Order of two Bloch levels at Γ in a face-centred cubic lattice with space group Fd3̄c

A particle in the infinite continuum has H = −∇² + V, with

V = −4 C₁ − 1.5 C₂
C₁ = cos 4x + cos 4y + cos 4z
C₂ = cos(5x + 3y + z) + cos(5x + 3y − z) − cos(5x − 3y + z) + cos(5x − 3y − z) − cos(5x + y + 3z) + cos(5x + y − 3z) − cos(5x − y + 3z) − cos(5x − y − 3z) + cyclic

Lengths are in units of a/2π and energies of (2πħ/a)²/2m, for a cube of side a. Reciprocal vectors G = (h, j, l) have integer entries that are all even or all odd, and |G|² = h² + j² + l².

At Bloch vector k = (0, 0, 0), sector A is even under (x, y, z) → (x + π/2, y + π/2, −z), and odd under (−y + 3π/2, −x + π/2, z) and (x, z, y + π). Sector B is odd under (−x, y + π/2, z + π/2), (−z + π/2, y, −x + 3π/2) and (x, z, y + π). Bound their lowest levels, E_A and E_B, and Δ = E_B − E_A. “+ cyclic” adds the two images, under x → y → z → x, of all the terms before it in its sum.

Bounds are rounded outwards (lower ones down, upper ones up). Percentages, and bounds on Δ for this V, come from the printed numbers.

Term by term V ≥ −(4×3 + 1.5×24) = −48, and subdividing the cell proves V ≥ v = −16.6.

Sector A has symmetrized waves of kinetic energy 3, 11, 19, …, of which ten are needed.

function | kinetic energy t | mean square
f₁ = sin(x + y) sin z + cos(x − y) cos z | 3 | 1/2
f₂ = cos(3x + y + z) + cos(3x + y − z) + cos(3x − y + z) − cos(3x − y − z) + cyclic | 11 | 6
f₃ = cos(3x + 3y + z) − cos(3x + 3y − z) + cos(3x − 3y + z) + cos(3x − 3y − z) + cyclic | 19 | 6
f₄ = cos(5x + y + z) − cos(5x + y − z) − cos(5x − y + z) − cos(5x − y − z) + cyclic | 27 | 6
f₅ = cos(5x + 3y + z) + cos(5x + 3y − z) − cos(5x − 3y + z) + cos(5x − 3y − z) + cos(5x + y + 3z) − cos(5x + y − 3z) + cos(5x − y + 3z) + cos(5x − y − 3z) + cyclic | 35 | 12
f₆ = sin 6x sin 2y − sin 6x sin 2z + cyclic | 40 | 3/2
f₇ = cos(7x + y + z) + cos(7x + y − z) + cos(7x − y + z) − cos(7x − y − z) + cyclic | 51 | 6
f₈ = sin 6x cos 4y sin 2z − sin 6x sin 2y cos 4z + cyclic | 56 | 3/4
f₉ = cos 8x cos 4y − cos 8x cos 4z + cyclic | 80 | 3/2
f₁₀ = sin 8x sin 4y cos 2z − sin 8x cos 2y sin 4z + cyclic | 84 | 3/4

C₁f₁ = (1/4) f₂ − (1/4) f₄
C₂f₁ = −f₆ + f₈
Vf₁ = −f₂ + f₄ + 1.5 f₆ − 1.5 f₈
C₁f₂ = 3 f₁ + f₃ + (1/2) f₅ + (1/2) f₇
C₂f₂ = −2 f₆ + 2 f₈ + 2 f₉ − 2 f₁₀
Vf₂ = −12 f₁ − 4 f₃ − 2 f₅ + 3 f₆ − 2 f₇ − 3 f₈ − 3 f₉ + 3 f₁₀

So f₁ has energy θ = 3, and squared couplings (after normalization) w₂ = 1²×12 = 12, w₄ = 1²×12 = 12, w₆ = 1.5²×3 = 6.75 and w₈ = 1.5²×(3/2) = 3.375. Orthogonal to f₁ and f₂, H ≥ t + v ≥ 19 − 16.6 = 2.4. So E = −0.73 is a lower bound if the Schur complement of H − E on f₁ and f₂ is nonnegative. Each other function lowers that by at most the product of its couplings over t + v − E, which leaves 1/2 × [[a, b], [b, c]], with
a = 3.73 − 12/11.13 − 6.75/24.13 − 3.375/40.13 ≥ 2.287
c = 140.76 − 192/3.13 − 96/19.13 − 27/24.13 − 48/35.13 − 13.5/40.13 − 27/64.13 − 13.5/68.13 ≥ 70.958
|b| = |−12 − 13.5/24.13 − 6.75/40.13| ≤ 12.728
As a > 0 and ac ≥ b², E_A ≥ −0.73. From above, f₁ + u f₂ has energy (3 − 24 u + 132 u²)/(1 + 12 u²), and u = 0.11 gives E_A ≤ 1.71.

Sector B starts at t = 3, 11, 19, …, of which eleven are needed.

function | t | mean square
g₁ = sin(x + y) cos z + cos(x − y) sin z | 3 | 1/2
g₂ = sin(3x + y + z) − sin(3x + y − z) − sin(3x − y + z) − sin(3x − y − z) + cyclic | 11 | 6
g₃ = sin(3x + 3y + z) + sin(3x + 3y − z) − sin(3x − 3y + z) + sin(3x − 3y − z) + cyclic | 19 | 6
g₄ = cos 4x sin 2y − cos 4x sin 2z + cyclic | 20 | 3/2
g₅ = sin(5x + y + z) + sin(5x + y − z) + sin(5x − y + z) − sin(5x − y − z) + cyclic | 27 | 6
g₆ = sin(5x + 3y + z) − sin(5x + 3y − z) + sin(5x − 3y + z) + sin(5x − 3y − z) + sin(5x + y + 3z) + sin(5x + y − 3z) − sin(5x − y + 3z) + sin(5x − y − 3z) + cyclic | 35 | 12
g₇ = sin(7x + y + z) − sin(7x + y − z) − sin(7x − y + z) − sin(7x − y − z) + cyclic | 51 | 6
g₈ = sin 6x cos 4y − sin 6x cos 4z + cyclic | 52 | 3/2
g₉ = cos 6x sin 4y cos 2z − cos 6x cos 2y sin 4z + cyclic | 56 | 3/4
g₁₀ = cos 8x sin 2y − cos 8x sin 2z + cyclic | 68 | 3/2
g₁₁ = cos 8x cos 4y sin 2z − cos 8x sin 2y cos 4z + cyclic | 84 | 3/4

C₁g₁ = (1/4) g₂ + (1/4) g₅
C₂g₁ = −g₄ + g₈ + g₉
Vg₁ = −g₂ + 1.5 g₄ − g₅ − 1.5 g₈ − 1.5 g₉
C₁g₂ = 3 g₁ − g₃ + (1/2) g₆ + (1/2) g₇
C₂g₂ = −4 g₄ + 2 g₈ + 6 g₉ − 2 g₁₀ + 2 g₁₁
Vg₂ = −12 g₁ + 4 g₃ + 6 g₄ − 2 g₆ − 2 g₇ − 3 g₈ − 9 g₉ + 3 g₁₀ − 3 g₁₁

Here θ = 3, and w₂ = 1²×12 = 12, w₄ = 1.5²×3 = 6.75, w₅ = 1²×12 = 12, w₈ = 1.5²×3 = 6.75 and w₉ = 1.5²×(3/2) = 3.375. Keeping g₁ and g₂, with E = −2.53 below 19 − 16.6:
a = 5.53 − 6.75/5.93 − 12/12.93 − 6.75/37.93 − 3.375/41.93 ≥ 3.205
c = 162.36 − 192/4.93 − 108/5.93 − 96/20.93 − 48/36.93 − 27/37.93 − 121.5/41.93 − 27/53.93 − 13.5/69.93 ≥ 95.012
|b| = |−12 − 27/5.93 − 13.5/37.93 − 20.25/41.93| ≤ 17.392
As a > 0 and ac ≥ b², E_B ≥ −2.53. From above, g₁ + u g₂ has energy (3 − 24 u + 132 u²)/(1 + 12 u²), and u = 0.11 gives E_B ≤ 1.71.

So far −4.24 ≤ Δ ≤ 2.44, which leaves the order open. Now let P project on a sector's n functions of least kinetic energy, listed above or not. Ritz's upper bound ignores the rest. Schur's lower bound keeps the couplings to them, but lowers V to −16.6 among them. Aronszajn's lowers W = V + 16.6 ≥ 0 to WP(PWP)⁻¹PW, and also bounds the second level, which Temple's inequality needs.

sector | n | Ritz (upper) | Schur | Aronszajn | Temple | (upper − best lower)/splitting | time
A | 1 | 3.00 | −6.95 | −6.22 | no bound | 1715% | 4 ms
A | 3 | 1.59 | 0.07 | 0.21 | −1.92 | 257% | 4 ms
A | 7 | 0.98 | 0.82 | 0.82 | 0.32 | 30% | 5 ms
A | 16 | 0.8731 | 0.8647 | 0.8649 | 0.8048 | 1.5% | 6 ms
A | 36 | 0.86641 | 0.86615 | 0.86616 | 0.86272 | 0.047% | 9 ms
A | 80 | 0.86618591 | 0.86618504 | 0.86618505 | 0.86616392 | 0.00016% | 20 ms
B | 1 | 3.00 | −7.02 | −6.23 | no bound | 1717% | 4 ms
B | 3 | 1.59 | −2.03 | −1.37 | −9.72 | 551% | 4 ms
B | 7 | 0.70 | 0.17 | 0.21 | −1.48 | 91% | 4 ms
B | 16 | 0.345 | 0.324 | 0.325 | 0.181 | 3.7% | 6 ms
B | 38 | 0.32943 | 0.32856 | 0.32858 | 0.31689 | 0.16% | 9 ms
B | 87 | 0.3286634 | 0.3286604 | 0.3286605 | 0.3285898 | 0.00054% | 22 ms

Hence −0.53752541 ≤ Δ ≤ −0.53752165, and B is lower. Among all the levels at this k (uncertified), E_A is band 12.

First-order perturbation theory gives Δ = 0, missing the splitting. Second order gives 3 − 12/8 − 12/24 − 6.75/37 − 3.375/53 ≈ 0.754 for A, which is provably too low, by about 21% of |Δ|. For B it gives 3 − 12/8 − 6.75/17 − 12/24 − 6.75/49 − 3.375/53 ≈ 0.402, which is provably too high, by about 14% of |Δ|.

By Hellmann–Feynman, ⟨C⟩ is a level's slope in that term's amplitude. Every term has mean 0 in f₁ and g₁. The means in the converged states are uncertified, and the last column is proved.

term | mean in state A | in state B | Δ without the term
C₁ | 0.87 | 0.86 | [−0.424, −0.423]
C₂ | 0.33 | 1.10 | [−0.000001, 0.000001]